Sharing the kinetic energy among the terms of the potential −4/r^(3/2) + 10√r + r^(3/2) in two dimensions

In the continuum in two dimensions, H = −∇² + V(r) (ħ = 1, mass ½), with V(r) = −4/r^(3/2) + 10√r + r^(3/2). Bound the lowest level E for |m| = 1, |m| = 2 and |m| = 4 by splitting H into three one-term problems. Errors, in brackets, are relative to the kinetic energy.

Bounds are rounded outwards (lower ones down, upper ones up), and the scaled levels ε are rounded down. Errors come from the printed numbers.

Give each term a share x of T = −∇². The lowest level of a sum is at least the sum of the lowest levels, which by scaling are 256ε/x³ for −4/r^(3/2), 10^(4/5) x^(1/5) ε for 10√r and x^(3/7) ε for r^(3/2). Each ε is the level for coefficients of unit size. It depends on λ, where the centrifugal term is (λ² − ¼)/r². Validated node counts bound ε from below. The best shares make ⟨T⟩ equal in the pieces' own ground states. Next, λ²/r² can have its own shares y, so that a piece's kinetic part is proportional to x(−d²/dr² − 1/(4r²)) + yλ²/r², and its own λ is λ√(y/x). The best y make the pieces agree on ⟨1/r²⟩ too. Moments are uncertified, as is a piece's slack, which is its energy in the true state minus its lowest level. Errors are measured from the middle of the true level's interval.

For |m| = 1, λ = 1, and the true level has 2.8301 < E < 2.8302, ⟨T⟩ ≈ 20.1 and ⟨1/r²⟩ ≈ 14.5. With ε = −0.0178006, 2.08626 and 3.49335, equal shares give −123.0 + 10.6 + 2.2, or E ≥ −111 (566%), and ⟨T⟩ ≈ 1110, 6.34 and 2.80. Shares 0.9097, 0.0795 and 0.0108 give −6.053 + 7.933 + 0.502, or E ≥ 2.38 (2.2%), with ⟨T⟩ ≈ 20.0, 20.0 and 19.9, and ⟨1/r²⟩ ≈ 14.9, 11.0 and 10.2. With both kinds of share:
term | x | y | own λ | ε | level | ⟨1/r²⟩ | share of slack
−4/r^(3/2) | 0.778 | 0.95449 | 1.1076 | −0.0111897 | −6.083 | 14.6 | 26%
10√r | 0.19 | 0.0405 | 0.46169 | 1.81183 | 8.201 | 14.6 | 54%
r^(3/2) | 0.032 | 0.00501 | 0.39568 | 2.53989 | 0.581 | 14.6 | 20%
This sums to E ≥ 2.69 (0.70%), so y removes 69% of the error. The radial function r exp(−½r/b) has ⟨H⟩ ≈ 0.25/b² − 0.886227/b^(3/2) + 19.3862√b + 8.7238b^(3/2). At b = 0.115 that is 18.904 − 22.725 + 6.574 + 0.340, so E ≤ 3.10 (1.3%). The radial function r exp(−½(r/b)^0.81) has ⟨H⟩ ≈ 0.0835546/b² − 0.396587/b^(3/2) + 26.1724√b + 22.2894b^(3/2). At b = 0.0645 that is 20.0840 − 24.2102 + 6.6470 + 0.3651, so E ≤ 2.886 (0.28%).

For |m| = 2, λ = 2, and the true level has 13.90496 < E < 13.90497, ⟨T⟩ ≈ 6.95 and ⟨1/r²⟩ ≈ 1.33. With ε = −0.000628446, 2.48857 and 4.98674, equal shares give −4.344 + 12.604 + 3.114, or E ≥ 11.37 (36%), and ⟨T⟩ ≈ 39.1, 7.56 and 4.00. Shares 0.512, 0.364 and 0.124 give −1.199 + 12.828 + 2.038, or E ≥ 13.66 (3.5%), with ⟨T⟩ ≈ 7.02, 7.05 and 7.05, and ⟨1/r²⟩ ≈ 1.50, 1.26 and 1.20. With both kinds of share:
term | x | y | own λ | ε | level | ⟨1/r²⟩
−4/r^(3/2) | 0.2 | 0.5882 | 3.4299 | −0.0000361386 | −1.1564 | 1.34
10√r | 0.56 | 0.314 | 1.4976 | 2.29954 | 12.9205 | 1.34
r^(3/2) | 0.24 | 0.0978 | 1.2767 | 3.91552 | 2.1241 | 1.34
This sums to E ≥ 13.888 (0.24%), so y removes 93% of the error. The radial function r² exp(−½(r/b)^1.3) has ⟨H⟩ ≈ 0.8330707/b² − 0.931884/b^(3/2) + 17.54919√b + 5.9479b^(3/2). At b = 0.347 that is 6.91867 − 4.55898 + 10.33765 + 1.21579, so E ≤ 13.9132 (0.12%).

For |m| = 4, λ = 4, and the true level has 21.18663 < E < 21.18664, ⟨T⟩ ≈ 6.71 and ⟨1/r²⟩ ≈ 0.352. With ε = −0.0000155487, 3.08742 and 7.78024, equal shares give −0.1075 + 15.6376 + 4.8586, or E ≥ 20.38 (12%), and ⟨T⟩ ≈ 0.967, 9.38 and 6.25. Shares 0.205, 0.504 and 0.291 give −0.4620 + 16.9856 + 4.5839, or E ≥ 21.107 (1.2%), with ⟨T⟩ ≈ 6.76, 6.74 and 6.75, and ⟨1/r²⟩ ≈ 0.389, 0.351 and 0.342. With both kinds of share:
term | x | y | own λ | ε | level | ⟨1/r²⟩
−4/r^(3/2) | 0.048 | 0.227 | 8.6987 | −0.000000191857 | −0.44411 | 0.353
10√r | 0.542 | 0.5 | 3.8419 | 3.04631 | 17.00489 | 0.352
r^(3/2) | 0.41 | 0.273 | 3.2640 | 6.77528 | 4.62357 | 0.352
This sums to E ≥ 21.1843 (0.035%), so y removes 97% of the error. The radial function r⁴ exp(−½(r/b)^1.5) has ⟨H⟩ ≈ 1.95985/b² − 0.705882/b^(3/2) + 18.50734√b + 6.66667b^(3/2). At b = 0.54 that is 6.72102 − 1.77886 + 13.60006 + 2.64545, so E ≤ 21.1877 (0.016%).